The 0–0 Franck–Condon factor for ¹³⁰Te¹⁶O⁻ → ¹³⁰Te¹⁶O

In the photodetachment of ¹³⁰Te¹⁶O⁻, each electronic state has a vibrational Hamiltonian H = −B d²/dρ² + V on ρ = r/rₑ > 0, where r is the bond length and z = 1 − 1/ρ. In cm⁻¹, for the reduced mass 14.241 u, without rotation or electron spin:

¹³⁰Te¹⁶O⁻ (²Π): rₑ = 1.905 Å, B = 0.3262, V = 344400z² − 484000z³ − 231000z⁴ − 943000z⁵ + 12000000z⁶, fitted to B3LYP/def2-TZVPPD energies from 1.70 to 2.25 Å.
¹³⁰Te¹⁶O (³Σ⁻): rₑ = 1.829 Å, B = 0.3539, V = 471600z² − 577000z³ − 321000z⁴ − 639000z⁵ + 17000000z⁶, fitted to B3LYP/def2-TZVPP energies from 1.64 to 2.13 Å.

Outside those ranges each V is only made to keep a single well. These rounded numbers define the problem. Use energy bounds to enclose q, the squared overlap in r of the two exact ground states. All claims are about this model, not about experiment.

Bounds, including any figure marked "at least", are rounded outwards (lower ones down, upper ones up), with Eckart's ε − L and α rounded up, and β − L down. Percentages, ratios and ⟨V⟩ (as ε less the kinetic energy) come from the printed numbers, but ε − L for several functions does not.

If a trial state has energy ε, and L ≤ E₀ and ε < β ≤ E₁, then Eckart's inequality limits its angle α from the ground state: sin²α ≤ (ε − L)/(β − L), in radians. A better L is Temple's, ε − σ²/(β − ε), where σ² is the energy variance. Kratzer's potential D(z − η)² supplies a first L, and β, through its levels D(1 − η)²(1 − g/n²), with g = D/B and n = v + ½ + √(g + ¼).

For ¹³⁰Te¹⁶O⁻, V ≥ 241700(z − 0.00034)² − 0.1 (g = 740960) gives L = 280.3, and V ≥ 243000(z − 0.001)² − 3 gives β = 837.8. The state ρ^1026.06 exp(−1024ρ) has kinetic energy 0.3262·1024²/2051.12 = 166.760 and ⟨V⟩ ≈ 167.515, so ε ≤ 334.275. Then sin²α ≤ 54.0/557.5, and α ≤ 0.317. Its energy variance is 165.8, so Temple's bound is L = 333.945, which gives sin²α ≤ 0.330/503.8 and α ≤ 0.0256. On a grid, uncertified, α = 0.0065.

For ¹³⁰Te¹⁶O, V ≥ 361700z² (g = 1022000) gives L = 357.6, and V ≥ 364000(z − 0.0008)² − 2 gives β = 1070.7. The state ρ^1151.9 exp(−1150ρ) has kinetic energy 0.3539·1150²/2302.8 = 203.245 and ⟨V⟩ ≈ 204.436, so ε ≤ 407.681. Then sin²α ≤ 50.1/713.1, and α ≤ 0.269. Its energy variance is 166.2, so Temple's bound is L = 407.429, which gives sin²α ≤ 0.252/663.2 and α ≤ 0.0195. On a grid, uncertified, α = 0.0053.

In r the trial states decay as exp(−537.53281r) and exp(−628.75888r), and peak at 1.9088 and 1.8320 Å. With I(n, k) = Γ(n)/kⁿ their overlap is

I(2178.96, 1166.29169)/√(I(2053.12, 1075.06562)·I(2304.8, 1257.51776)) ≈ 0.63157 ≈ cos 0.88722.

Angles between states obey the triangle inequality, so with Temple's bounds the exact states are 0.88722 ± 0.0451 apart, and 0.355 ≤ q ≤ 0.444. The table's later rows mix in neighbouring powers of ρ, equally on both sides, and θ is the angle between the two trial states.

functions | L from | ε − L of ¹³⁰Te¹⁶O⁻ | α of ¹³⁰Te¹⁶O⁻ | ε − L of ¹³⁰Te¹⁶O | α of ¹³⁰Te¹⁶O | θ | q | width/0.399674 | time
1 | Kratzer | 54.0 | 0.317 | 50.1 | 0.269 | 0.8872 | [0.00, 0.92] | 230% | –
1 | Temple | 0.330 | 0.0256 | 0.252 | 0.0195 | 0.88722 | [0.355, 0.444] | 22% | 8 ms
3 | Temple | 0.330 | 0.0256 | 0.248 | 0.0194 | 0.88715 | [0.355, 0.444] | 22% | 8 ms
5 | Temple | 0.000226 | 0.000670 | 0.000104 | 0.000397 | 0.886439 | [0.3986, 0.4007] | 0.53% | 10 ms
7 | Temple | 4.72×10⁻⁶ | 9.69×10⁻⁵ | 1.89×10⁻⁶ | 5.34×10⁻⁵ | 0.8864352 | [0.39950, 0.39980] | 0.075% | 20 ms
9 | Temple | 1.46×10⁻⁷ | 1.71×10⁻⁵ | 3.43×10⁻⁸ | 7.20×10⁻⁶ | 0.88643488 | [0.399625, 0.399674] | 0.012% | 30 ms

Three functions gain almost nothing over one. From 1 to 9 functions the sum of Temple's two gaps shrinks 3200000-fold, but that of the angles, which go as their square roots, only 1900-fold. In the last row ¹³⁰Te¹⁶O⁻ contributes 70% of the total. Harmonic states exp(−a(r − rₑ)²/2), with a₁ = 283.139 and a₂ = 345.080 Å⁻² and centres 0.076 Å apart, would give q = [2√(a₁a₂)/(a₁ + a₂)]·exp(−0.076²a₁a₂/(a₁ + a₂)) ≈ 0.40527, too high by at least 0.0055. In the Franck–Condon approximation, at least 60.0% of the transitions leave ¹³⁰Te¹⁶O vibrationally excited. The nine functions put the zero-point energies in [334.19208, 334.19209] and [407.61279, 407.61280], so it changes by an amount in [73.42070, 73.42072] cm⁻¹.

Gaps and ratios use the printed bounds unless stated. Intermediate decimals and uncertified values are each rounded from full precision.